The hyperfine ground state of a manganese ion with 27 nuclei

A spin 5/2, S₁, has H = Σ A S₁·I (model values, MHz) with 1 × ⁵⁵Mn (I = 5/2, A = 40), 4 × ¹⁹F (I = 1/2, A = 24), 6 × ¹⁹F (I = 1/2, A = 4), 12 × ¹H (I = 1/2, A = 3), 2 × ¹⁴N (I = 1, A = 1) and 2 × ¹⁹F (I = 1/2, A = −12). Bound the lowest energy E₀.

Bounds are rounded outwards (lower ones down, upper ones up), term by term in the sums for δ. Errors come from the printed bounds.

E₀ is at least the sum of the minima of H's parts, and for spins a ≤ b a dot product lies between −a(b+1) and ab. Nucleus by nucleus, E₀ ≥ −40×(5/2)×(5/2 + 1) − 4×24×(1/2)×(5/2 + 1) − 6×4×(1/2)×(5/2 + 1) − 12×3×(1/2)×(5/2 + 1) − 2×1×1×(5/2 + 1) − 2×12×(5/2)×(1/2) = −660.

Call the groups' total spins S₂ to S₇. A star of bonds has no sign problem, so by Perron–Frobenius the ground state has each at its largest size, K = 5/2 for S₂, 4×1/2 = 2 for S₃, 6×1/2 = 3 for S₄, 12×1/2 = 6 for S₅, 2×1 = 2 for S₆ and 2×1/2 = 1 for S₇. Lieb–Mattis gives its total spin, S = |5/2 + 2 + 3 + 6 + 2 − 1 − 5/2| = 12. The collinear state gives E₀ ≤ −(5/2)×(40×5/2 + 24×2 + 4×3 + 3×6 + 1×2 + 12×1) = −480, and group by group E₀ ≥ −40×(5/2)×(5/2 + 1) − 24×2×(5/2 + 1) − 4×(5/2)×(3 + 1) − 3×(5/2)×(6 + 1) − 1×2×(5/2 + 1) − 12×(5/2)×1 = −647.5.

Slice the couplings into nested layers, each with one coupling to a sum of spins S(…):
  16 S₁·S₂ ≥ −16×(5/2)×(5/2 + 1) = −140
  20 S₁·S(2,3) ≥ −20×(5/2)×(9/2 + 1) = −275
  S₁·S(2,3,4) ≥ −1×(5/2)×(15/2 + 1) = −21.25
  2 S₁·S(2,3,4,5) ≥ −2×(5/2)×(27/2 + 1) = −72.5
  S₁·S(2…6) ≥ −1×(5/2)×(31/2 + 1) = −41.25
  −12 S₁·S₇ ≥ −12×(5/2)×1 = −30
So E₀ ≥ −580.

The negative couplings give at least −30, and the positive ones can be treated better. Split S₁ into 5 spins 1/2, and minimize each alone. For spin 1/2 and A > 0 the ground state has every group up and the central spin down, mixed with single flip-flops. Its energy is −ΣAK/2 − δ, where the secular equation reads δ = Σ A²K/(2ΣAK + 2δ − A). Here 2ΣAK = 360 and A²K = 40²×5/2 = 4000, 24²×2 = 1152, 4²×3 = 48, 3²×6 = 54, 1²×2 = 2. The right side falls with δ, so upper and lower bounds alternate, starting from half the largest A:
  δ ≤ 20 gives δ ≥ 4000/360 + 1152/376 + 48/396 + 54/397 + 2/399 ≥ 11.11 + 3.06 + 0.12 + 0.13 + 0.005 = 14.425
  δ ≥ 14.425 gives δ ≤ 4000/348.85 + 1152/364.85 + 48/384.85 + 54/385.85 + 2/387.85 ≤ 11.47 + 3.16 + 0.13 + 0.14 + 0.006 = 14.906
  δ ≤ 14.906 gives δ ≥ 4000/349.812 + 1152/365.812 + 48/385.812 + 54/386.812 + 2/388.812 ≥ 11.434 + 3.149 + 0.124 + 0.139 + 0.005 = 14.851
  δ ≥ 14.851 gives δ ≤ 4000/349.702 + 1152/365.702 + 48/385.702 + 54/386.702 + 2/388.702 ≤ 11.439 + 3.151 + 0.125 + 0.14 + 0.006 = 14.861
So E₀ ≥ −30 − 5×(360/4 + 14.861) = −554.305.

From above, couple spins of sizes a and b to c (a ⊗ b → c), step by step. In a coupled state Sᵢ acts as gᵢS(X) (projection theorem), with g = 1 at first. Joining X to Y adds the energy G times the product S(X)·S(Y), where G = Σ A gᵢgⱼ over the bonds between them:
  Align S(2,3) to 9/2: g = 4/9 for spin 2 and 5/9 for spin 5/2.
  Align S(5,6) to 8: g = 1/4 for spin 2 and 3/4 for spin 6.
  S₁ with S(2,3), 5/2 ⊗ 9/2 → 2: product (6 − 8.75 − 24.75)/2 = −13.75, G = 40×(5/9) + 24×(4/9) = 296/9, energy −4070/9; g scales by (8.75 − 13.75)/6 = −5/6 and 11/6.
  S(1,2,3) with S₄, 2 ⊗ 3 → 5: product (30 − 6 − 12)/2 = 6, G = 4×(−5/6) = −10/3, energy −20; g scales by (6 + 6)/30 = 2/5 and 3/5.
  S(1,2,3,4) with S₇, 5 ⊗ 1 → 4: product (20 − 30 − 2)/2 = −6, G = −12×(−1/3) = 4, energy −24; g scales by (30 − 6)/20 = 6/5 and −1/5.
  S(1,2,3,4,7) with S(5,6), 4 ⊗ 8 → 12: product (156 − 20 − 72)/2 = 32, G = 3×(−2/5)×(3/4) + 1×(−2/5)×(1/4) = −1, energy −32.
So E₀ ≤ −4070/9 − 20 − 24 − 32 = −4754/9, with S = 12.

Diagonalizing 1435 states certifies −546.13 ≤ E₀ ≤ −546.12 MHz. Measured from the upper end, and relative to the 66.12 that it gains below the collinear state, the errors are 172% for nuclei, 153% for groups, 51% for layers, 12% for δ and 27% for the coupled state. At total Sᶻ = 12, ⟨Sᶻ⟩ ≈ −2.028 for S₁, 2.145 for S₂, 1.828 for S₃, 2.976 for S₄, 5.970 for S₅, 1.999 for S₆ and −0.889 for S₇, which add up to it apart from rounding.